Is there a gap in a chain of 3 species with biased exchange?

Each site of an infinite chain has the states |0⟩, |1⟩, |2⟩, and H = Σhᵢ, where hᵢ acts on 2 consecutive sites as 3P₁ + P₂ + (1/2)P₃, with orthogonal projectors on
P₁: |01⟩ − 2|10⟩
P₂: |02⟩ − 4|20⟩
P₃: the span of |11⟩, |22⟩
Bound Δ, the infimum of the positive spectrum over all finite defects and domain walls between zero-energy states.

All bounds are rounded outwards (lower ones down, upper ones up). The percentage width comes from the printed bounds.

The moves conserve the counts N(1) and N(2). Up to period 3, the repeating patterns on which no term acts are 0 and 12.

Upper bounds. H maps a finite defect in such patterns only to other shapes and positions of it, and any positive level among these is at least Δ (z is the Bloch phase per step, tried at ±1). A search of hundreds of defects for low levels gave these examples:
- …000 1 000… only hops, in steps of 1. On it 5H = 15 − 6z − 6z⁻¹. At z = 1 this is 3/5.
- …000 2 000… only hops, in steps of 1. On it 17H = 17 − 4z − 4z⁻¹. At z = 1 this is 9/17.
- …1212 0 1212… and …2121 0 2121… form a closed class, which travels in steps of 2. On it 85H = [[131,−20−102z⁻¹], [−20−102z,209]]. At z = 1 the lowest level is (170 − √16405)/85 ≤ 0.4932.
- …000 1 1212… reaches more than 1000 shapes. Keeping 3, 10, 40, 200, 1000 of them, always adding the narrowest neighbour (widths up to 3, 5, 7, 9, 11), and minimizing ⟨H²⟩/⟨H⟩, which ignores zero modes, gives Δ ≤ 1.02, 0.433, 0.355, 0.3439, 0.34238.

On 3 sites, h₁+h₂ splits the strings on which it acts into connected classes:
001 010 100: [[3,−6,0], [−6,15,−6], [0,−6,12]]/5, eigenvalues 0, 9/5, 21/5
002 020 200: [[1,−4,0], [−4,17,−4], [0,−4,16]]/17, eigenvalues 0, 13/17, 21/17
011 101 110: [[11,−12,0], [−12,30,−12], [0,−12,29]]/10, characteristic polynomial 100x³ − 700x² + 1231x − 381, eigenvalues 0.392, 2.21, 4.40
012 102 120: [[51,−102,0], [−102,209,−20], [0,−20,80]]/85, characteristic polynomial x(85x² − 340x + 243), eigenvalues 0, 0.932, 3.07
021 201 210: [[5,−20,0], [−20,131,−102], [0,−102,204]]/85, characteristic polynomial x(85x² − 340x + 207), eigenvalues 0, 0.749, 3.25
022 202 220: [[19,−8,0], [−8,34,−8], [0,−8,49]]/34, characteristic polynomial (x − 1)(1156x² − 2312x + 803), eigenvalues (34 − √353)/34, 1, (34 + √353)/34
111 (and 1 more with this spectrum): 1
112 (and 3 more with this spectrum): 1/2

A short certificate, checked exactly, is M = {h₁,h₂} + ΣᵢΣ_P aᵢ(P) g(P) Pᵢ ≥ 0, where h = Σg(P) P:
projector | g | a₁, a₂ | g − Σa
P₁ | 3 | 1.7, 0.99 | 0.31
P₂ | 1 | 0.59, 0.1 | 0.31
P₃ | 1/2 | 0.01, 0.18 | 0.31
The anticommutators have total weight 1 at distance 1, as in H², and farther terms commute and have products ≥ 0. So the translates of M add up to at most H² − 0.31H, and Δ ≥ 0.31. On each class of connected states on which a term acts, M is
001 010 100: [[297,−954,720], [−954,3138,−2460], [720,−2460,2040]]/500, eigenvalues 0, 0.170, 10.8
002 020 200: eigenvalues 0, 0.00431, 0.796
011 101 110: [[1710,−3360,1440], [−3360,7554,−4668], [1440,−4668,4781]]/1000, eigenvalues 0.00128, 1.80, 12.2
012 102 120: [[867,−1794,240], [−1794,3713,−500], [240,−500,80]]/850, eigenvalues 0, 0.0151, 5.47
021 201 210: eigenvalues 0, 0.0101, 4.68
022 202 220: eigenvalues 0.0520, 0.547, 1.30
111 (and 1 more with this spectrum): 119/200
112 (and 1 more with this spectrum): 1/200
122 (and 1 more with this spectrum): 9/100

Lower bounds. Let εₘ be the least nonzero level of m consecutive terms with open ends. Terms more than 1 apart commute, so their products are ≥ 0, and ‖h‖ ≤ 3. Squaring the block and adding its translates, as Knabe did, then gives Δ ≥ (mεₘ − 3)/(m − 1), which no length below makes positive. Gosset and Mozgunov's weights j(m + 1 − j) on the terms give (ε₇ − 1/4) at m = 7. More flexibly, a semidefinite program makes Σᵢⱼhᵢhⱼ/(m − |i − j|) − γΣhᵢ/m + Y⊗1 − 1⊗Y ≥ 0 on the block, where Y acts on the excited states of m − 1 terms, within each class of strings that they connect. Over all translates Y cancels and only distant products are missing, so H² ≥ γH and Δ ≥ γ.
m | largest matrix | εₘ ≥ | in the class of | Gosset–Mozgunov | unknowns in Y | γ | seconds
2 | 3 | 0.3919 | 011 | none | 4 | 0.323 | 0.03
3 | 6 | 0.3598 | 0011 | none | 30 | 0.34210 | 0.08
4 | 10 | 0.3487 | 00011 | none | 170 | 0.34210 | 0.3
5 | 20 | 0.3447 | 000011 | none | 900 | 0.34210 | 0.9
6 | 35 | 0.3431 | 0000011 | 0.0224 | – | not run | 0.2
7 | 70 | 0.3425 | 00000011 | 0.0925 | – | not run | 0.5

What mattered at m = 5. Each version of that inequality is limited by a worst block state (uncertified), whose products at distance 0, 1, … add up to about the best γ, in units of its energy. With Y = 0 it has 2, 7, 13, 22, 56% of its energy on successive terms, whereas Y forces equal shares.
version | % of its energy in the leading parts of h | products by distance | γ
Y = 0 | P₃: 66, P₁: 34 | 1.357, −1.173, 0.0003, ≈0, ≈0 | 0.183
no products beyond distance 1 | P₃: 88, P₁: 12 | 0.804, −0.462 | 0.34210
full | P₃: 88, P₁: 12 | 0.804, −0.462, ≈0, ≈0, ≈0 | 0.34210

So 0.34210 ≤ Δ ≤ 0.34238, a width of 0.082% of the upper bound.